A Landau-level droplet of ten bosons at L = 15 with Gaussian repulsion: bounds from smaller clusters

Ten bosons in the plane are restricted to one Landau level, with orbitals of angular momentum 0, 1, 2, … and total angular momentum L = 15, which leaves 164 states. A pair of relative angular momentum m (even) has the energy V_m = (3/4)^m, as for a Gaussian potential in the lowest level. Bound the least interaction energy E.

Bounds are rounded outwards (lower ones down, upper ones up), the certificate's constant down, and the first term of each S(x) up. Gaps come from the printed numbers.

The energy is Σ V_m n_m, where n_m ≥ 0 is the mean number of pairs with that m, so conditions on the n_m bound it from below. The m of the 45 pairs sum to 10/2 times the part of L that isn't in the centre of mass, so Σ m n_m ≤ 10·15/2 = 75, a mean m ≤ 5/3. The optimum, on the convex hull of V_m, is n₀ = 7.5 and n₂ = 37.5, with V₀ = 1 and V₂ = 9/16, so E ≥ 7.5·1 + 37.5·(9/16) → 28.59.

The guiding-centre structure factor at wave number √x is a mean square. Averaged over directions, that says S(x) = 5 exp(x/2) + Σ n_m L_m(x) ≥ 0, with Laguerre's L_m. With the first term rounded up, that optimum has S(1.5) ≈ 10.59 + 7.5·1.000 + 37.5·(−0.875) ≈ −14.7. Imposing it at 19 points up to x = 5 gives 29.73, at n₀ ≈ 13.48, n₂ ≈ 25.54 and n₄ ≈ 5.98 (rounded afterwards). The rounded certificate is V_m ≥ 0.9222 − 0.146 m + 0.0778 L_m(1.5) for m = 0, 2, …, 14, so E ≥ 45·0.9222 − 0.146·75 − 0.0778·10.59 ≥ 29.72. The unrounded certificate, which isn't printed, proves the stronger 29.73.

Clusters give another bound. Let e_k(M) be the least energy of k particles with angular momentum M. Any k of the ten have the same energy per pair as the whole, and a mean internal M ≤ 15(k − 1)/9, so the lower convex hull of e_k over all M ≤ 15 bounds that energy. Only M near the mean are listed, but the hull also takes in the others, bounded by diagonalization or by the hull for k − 1.
k = 3, mean M ≤ 10/3: for M = 0 to 8, e₃ ≥ 3, 3, 2.3437, 2.0156, 1.9028, 1.6823, 1.3439, 1.3439, 1.166. The one internal state at M = 3 has (3 V₀ + 9 V₂)/4. The hull rests on M = 3 and 6, so E ≥ (45/3)·[(8/9)·2.0156 + (1/9)·1.3439] ≥ 29.11.
k = 4, mean M ≤ 5: for M = 0 to 10, e₄ ≥ 6, 5.9999, 5.1249, 4.6874, 4.2499, 4.1953, 3.6659, 3.4028, 3.0797, 2.9514, 2.7458. The hull rests on M = 4 and 8, so E ≥ (45/6)·[(3/4)·4.2499 + (1/4)·3.0797] ≥ 29.68.
k = 5, mean M ≤ 20/3: for M = 2 to 11, e₅ ≥ 8.9062, 8.3593, 7.8124, 7.2656, 6.9985, 6.6182, 6.1297, 5.844, 5.4382, 5.2752. The hull rests on M = 5 and 8, so E ≥ (45/10)·[(4/9)·7.2656 + (5/9)·6.1297] ≥ 29.85.
k = 6, mean M ≤ 25/3: for M = 4 to 13, e₆ ≥ 12.3749, 11.7187, 11.0624, 10.8675, 10.2195, 9.7292, 9.275, 8.9368, 8.4221, 8.3215. The hull rests on M = 6 and 10, so E ≥ (45/15)·[(5/12)·11.0624 + (7/12)·9.275] ≥ 30.05.
k = 7, mean M ≤ 10: for M = 5 to 15, e₇ ≥ 17.1718, 16.4062, 15.6406, 15.3252, 14.7031, 14.0692, 13.6018, 13.0345, 12.634, 12.0487, 11.805. The hull rests on M = 10, so E ≥ (45/21)·14.0692 ≥ 30.14.
k = 8, mean M ≤ 35/3: for M = 7 to 15, e₈ ≥ 21.8749, 20.9999, 20.7083, 19.9231, 19.2163, 18.6366, 18.0948, 17.4247, 16.9799. The hull rests on M = 8 and 14, so E ≥ (45/28)·[(7/18)·20.9999 + (11/18)·17.4247] ≥ 30.23.

From above, the best single configuration, in the orbitals 1⁹ 6¹ (exponents are occupations), has n₀, n₂, …, n₁₄ ≈ 18.98, 21.80, 0.70, 3.52, 0, 0, 0, 0 and, from all its unrounded n_m, E ≤ 32.10. Diagonalization gives 16.54, 20.24, 7.44, 0.74, 0.04, 0.0003, 9×10⁻⁷, 0.00 and E ≤ 30.42.
bound | largest matrix | E ≥ | gap/30.42 | time
pairs | 1 | 28.59 | 6.0% | –
pairs and S(x) | 1 | 29.73 | 2.3% | 2 ms
k = 3 | 10 | 29.11 | 4.3% | 10 ms
k = 4 | 23 | 29.68 | 2.4% | 10 ms
k = 5 | 37 | 29.85 | 1.9% | 10 ms
k = 6 | 110 | 30.05 | 1.2% | 20 ms
k = 7 | 131 | 30.14 | 0.92% | 20 ms
k = 8 | 146 | 30.23 | 0.62% | 20 ms

For L = 12 to 17, the best of these methods, rerun at each L, put E in [32.47, 32.75], [31.73, 31.84], [30.98, 31.14], [30.23, 30.42], [29.49, 29.61], [28.74, 28.95]. So it falls strictly on reaching L = 13, 14, 15, 16 and 17, where the lowest state can't be a centre-of-mass excitation.